Random springs in a harmonic two-leg ladder: the zero-point energy

Atoms of mass 1 on the infinite two-leg ladder have one displacement x each. A site has 2 leg bonds and 1 rung bond. A bond costs ½K(x_i − x_j)², with K = 4 (leg) and 1 (rung). Independently, with probability 1/3, each rung bond has its stiffness multiplied by 4.
Bound the quantum ground-state energy per atom, e, with ħ = 1.

Bounds and ranges, including those in percent, are rounded outwards (lower ends down, upper ends up). Gaps and other percentages come from the printed bounds.

Let ξ = 1 or 4 be the factor on a rung bond's stiffness, so that ξ_k = ⟨ξᵏ⟩ = 2, 6, 22, 86. With D the force-constant matrix in mass-weighted coordinates, e = ½ tr √D per atom. This is 1.38862 to 1.38868 if every ξ = 1, and 1.61991 to 1.61999 if every ξ = 4. It is jointly concave in the ξ's and, as a trace norm, jointly convex in their square roots. By Jensen's inequality, the uniform crystal with ξ = 2 gives e ≤ 1.4755, and that with ξ = 16/9 = ⟨√ξ⟩² gives e ≥ 1.4572. Raising one ξ lowers D^(−1/2), and with it the slope of e in any other, so e is also concave in the probability. Two pure domains thus give e ≥ 2/3 × 1.38862 + 1/3 × 1.61991 ≥ 1.4657.

At most μ₀ = 1 mode per atom can have ω > 0. The moments μ_k = tr Dᵏ per atom are sums over closed walks on the springs. Staying on one has the weight K(1/m_i + 1/m_j), and stepping to another at the same atom ±K/m. Using one rung bond j times brings a factor ξ_j:
μ₁ = 8 + ξ₁ = 10
μ₂ = 96 + 16ξ₁ + 2ξ₂ = 140
μ₃ = 1280 + 288ξ₁ + 48ξ₂ + 4ξ₃ = 2232
μ₄ = 17920 + 5120ξ₁ + 1024ξ₂ + 128ξ₁² + 128ξ₃ + 8ξ₄ = 38320

Now 2e sums ω over the modes, and μ_k sums ω²ᵏ. By Hölder's inequality, e ≤ ½√(μ₀μ₁) ≤ 1.5812 and e ≥ ½√(μ₁³/μ₂) ≥ 1.3363. Polynomials that are nonnegative for ω ≥ 0 and have no odd power beyond ω, summed over the modes, do better:
(ω − 2)²(ω − 4)²(ω² + 12ω + 44) = ω⁶ − 48ω⁴ + 1200ω² − 3456ω + 2816 ≥ 0, so 6912e ≤ 2816μ₀ + 1200μ₁ − 48μ₂ + μ₃, or e ≤ 1.4943.
ω(ω − 3)²(ω − 4)²(61ω³ + 854ω² + 4309ω + 8232) = 61ω⁸ − 3194ω⁶ + 64621ω⁴ − 762480ω² + 1185408ω ≥ 0, so 2370816e ≥ 762480μ₁ − 64621μ₂ + 3194μ₃ − 61μ₄, or e ≥ 1.4211.

Such polynomials with n double roots need the moments up to μ_2n, and the best roots are Gauss nodes. The moments are exact, from an expansion in the fluctuations of ξ with the listed number of terms.
n | μ_2n/μ_(2n−1) | terms | e ≥ | e ≤ | gap/upper bound | seconds from n − 1 to n
2 | 17.2 | 18 | 1.426 | 1.494 | 4.6% | 0.002
3 | 18.7 | 42 | 1.449 | 1.480 | 2.1% | 0.003
4 | 19.7 | 86 | 1.4570 | 1.4742 | 1.2% | 0.003
5 | 20.4 | 166 | 1.4602 | 1.4717 | 0.78% | 0.003
6 | 20.9 | 308 | 1.4623 | 1.4702 | 0.54% | 0.004
8 | 21.4 | 978 | 1.4644 | 1.4689 | 0.31% | 0.005
10 | 21.8 | 2912 | 1.46545 | 1.46831 | 0.19% | 0.01
12 | 22.0 | 8332 | 1.46599 | 1.46799 | 0.14% | 0.03
14 | 22.2 | 23216 | 1.46634 | 1.46781 | 0.10% | 0.09
16 | 22.3 | 63522 | 1.46655 | 1.46769 | 0.078% | 0.3
In all, 1.46655 ≤ e ≤ 1.46769.

The random mixture lies 0.05% to 0.14% above two pure domains. At other probabilities, with n = 15 or the domains for the lower bound:
probability | μ₁ | μ₂ | e ≥ | e ≤ | excess over domains
0.1 | 9.3 | 121.8 | 1.41174 (domains) | 1.41287 | at most 0.080%
0.25 | 9.75 | 133.5 | 1.44696 | 1.44824 | 0.03% to 0.13%
0.5 | 10.5 | 153 | 1.50515 | 1.50644 | 0.05% to 0.15%
0.75 | 11.25 | 172.5 | 1.56251 | 1.56381 | 0.02% to 0.12%
0.9 | 11.7 | 184.2 | 1.59678 (domains) | 1.59786 | at most 0.068%